Quantum Max Cut on a 4-regular graph with 9 vertices and 18 edges, with weights

On 9 qubits, hᵢⱼ = (1 − SWAPᵢⱼ)/2 projects on a singlet. Bound the top eigenvalue λ of Σ w hᵢⱼ over the 18 edges:
w = 3 on 3–4
w = 2 on 2–3, 2–4, 2–9, 3–5, 4–5, 5–6, 6–7, 6–9, 7–9
w = 1 on 1–2, 1–3, 1–6, 1–7, 4–8, 5–8, 7–8, 8–9

Bounds are rounded outwards (lower ones down, upper ones up). Percentages come from the printed bounds, and the share of λ that the matching achieves is rounded down.

Any state's score bounds λ from below. A maximum cut, {1,4,5,7,9} | {2,3,6,8}, misses 1–7, 2–3, 4–5, 7–9, and scores 22/2 as a product state. Singlets on the matching 1–2, 3–4, 5–6, 7–9 leave 1/4 on the other edges, and score 8 + 21/4 = 13.25.

From above, a star of d edges has Σh ≤ (d+1)/2, so the positive parts of 2⟨h⟩ − 1 form a fractional matching. Its dual, yᵢ + yⱼ ≥ w with y = 2 on {3} and 1 on {2,4,5,6,7,9} (0 elsewhere), gives λ ≤ (29 + 8)/2 = 18.5.

Squares of Hermitian operators are nonnegative, and expand by h² = h and {hᵢⱼ, hᵢₖ} = (hᵢⱼ + hᵢₖ − hⱼₖ)/2. Images are under (1 8)(2 5)(3 4)(6 9).
  (8 − 4(h₁₂ + h₂₉) − 3(h₂₃ + h₂₄))² = 64 − 28(h₁₂ + h₂₉) − 22.5(h₂₃ + h₂₄) − 6(h₁₃ + h₁₄ + h₃₉ + h₄₉) − 8h₁₉ − 4.5h₃₄, weight 3, 2 images
  (5 − 2(h₁₃ + h₂₃ + h₃₅) − 3h₃₄)² = 25 − 9(h₁₃ + h₂₃ + h₃₅) − 12h₃₄ − 2(h₁₂ + h₁₅ + h₂₅) − 3(h₁₄ + h₂₄ + h₄₅), weight 9, 2 images
  (5 − h₁₆ − 3h₅₆ − 2(h₆₇ + h₆₉))² = 25 − 5.5h₁₆ − 13.5h₅₆ − 10(h₆₇ + h₆₉) − 1.5h₁₅ − (h₁₇ + h₁₉) − 3(h₅₇ + h₅₉) − 2h₇₉, weight 9, 2 images
  (2 − (h₁₇ + h₆₇ + h₇₈ + h₇₉))² = 4 − 1.5(h₁₇ + h₆₇ + h₇₈ + h₇₉) − 0.5(h₁₆ + h₁₈ + h₁₉ + h₆₈ + h₆₉ + h₈₉), weight 44
  (3 − 2(h₁₆ + h₁₇ + h₆₇))² = 9 − 6(h₁₆ + h₁₇ + h₆₇), weight 5, 2 images
  (3 − 2(h₂₃ + h₂₄ + h₃₄))² = 9 − 6(h₂₃ + h₂₄ + h₃₄), weight 5, 2 images
The weighted sum is ≥ 0, with constant 2×3×64 + 2×9×25 + 2×9×25 + 44×4 + 2×5×9 + 2×5×9 = 1640. Dropping non-edges, each coefficient of −h should reach 102w:
  1–2, 5–8: 3×28 + 9×2 = 102
  1–3, 4–8: 3×6 + 9×9 = 99, short by 3 each
  1–6, 8–9: 9×5.5 + 44×0.5 + 5×6 = 101.5, short by 0.5 each
  1–7, 7–8: 9×1 + 44×1.5 + 5×6 = 105
  2–3, 4–5: 3×22.5 + 9×9 + 9×3 + 5×6 = 205.5
  2–4, 3–5: 3×22.5 + 9×3 + 9×9 + 5×6 = 205.5
  2–9, 5–6: 3×28 + 9×13.5 = 205.5
  3–4: 2×3×4.5 + 2×9×12 + 2×5×6 = 303, short by 3
  6–7, 7–9: 9×10 + 9×2 + 44×1.5 + 5×6 = 204
  6–9: 2×9×10 + 44×0.5 = 202, short by 2
Since h ≤ 1, λ ≤ (1640 + 12)/102 < 16.1961.

Diagonalization certifies 14.54918 ≤ λ ≤ 14.54919. Measured from the lower end, the stars are 27% off and these squares 11%. At level k of a hierarchy, a semidefinite program finds the best sum of squares of degree-k polynomials in Paulis or swaps:
  Pauli level 1 (20 moments): λ ≤ 19.5678, 34% off
  swap level 1 (218 moments): λ ≤ 15.0936, 3.7% off
  Pauli level 2 (218 moments, 0.1 s): λ ≤ 14.8743, 2.2% off
  swap level 1 plus products of two edges (891 moments, 3 s): λ ≤ 14.54919, <0.001% off

Uncertified ⟨h⟩ at swap level 1 (in brackets, the top eigenstate), for one edge of each symmetry class: 0.55 (0.56) on 1–2, 0.54 (0.40) on 1–3, 0.42 (0.26) on 1–6, 0.55 (0.59) on 1–7, 0.23 (0.14) on 2–3, 0.53 (0.44) on 2–4, 0.74 (0.82) on 2–9, 0.71 (0.89) on 3–4, 0.46 (0.49) on 6–7, 0.49 (0.36) on 6–9. The relaxation puts 12.302 on the 36 pairs within {1…9}, where a total spin ≥ 1/2 allows (9 − 1)(9 + 3)/8 = 12. That constraint alone gives 14.9058, closing 34% of the gap.

Total spin 9/2 scores 0. For each lower total spin S, the top eigenvalue, and its bound from swap level 1 with ⟨hS²⟩ = S(S+1)⟨h⟩ imposed:
  S = 7/2, irrep [8,1], dimension 9 − 1 = 8: x/2 ≈ 5.596, where x² − 17x + 65 = 0; bound 5.784
  S = 5/2, irrep [7,2], dimension 36 − 9 = 27: 10.499; bound 10.613
  S = 3/2, irrep [6,3], dimension 84 − 36 = 48: 13.210; bound 13.509
  S = 1/2, irrep [5,4], dimension 126 − 84 = 42: 14.549; bound 14.897
Only S = 1/2 has a bound reaching λ.

By the printed squares alone, the matching achieves 13.25/16.1961 ≥ 81.8% of λ.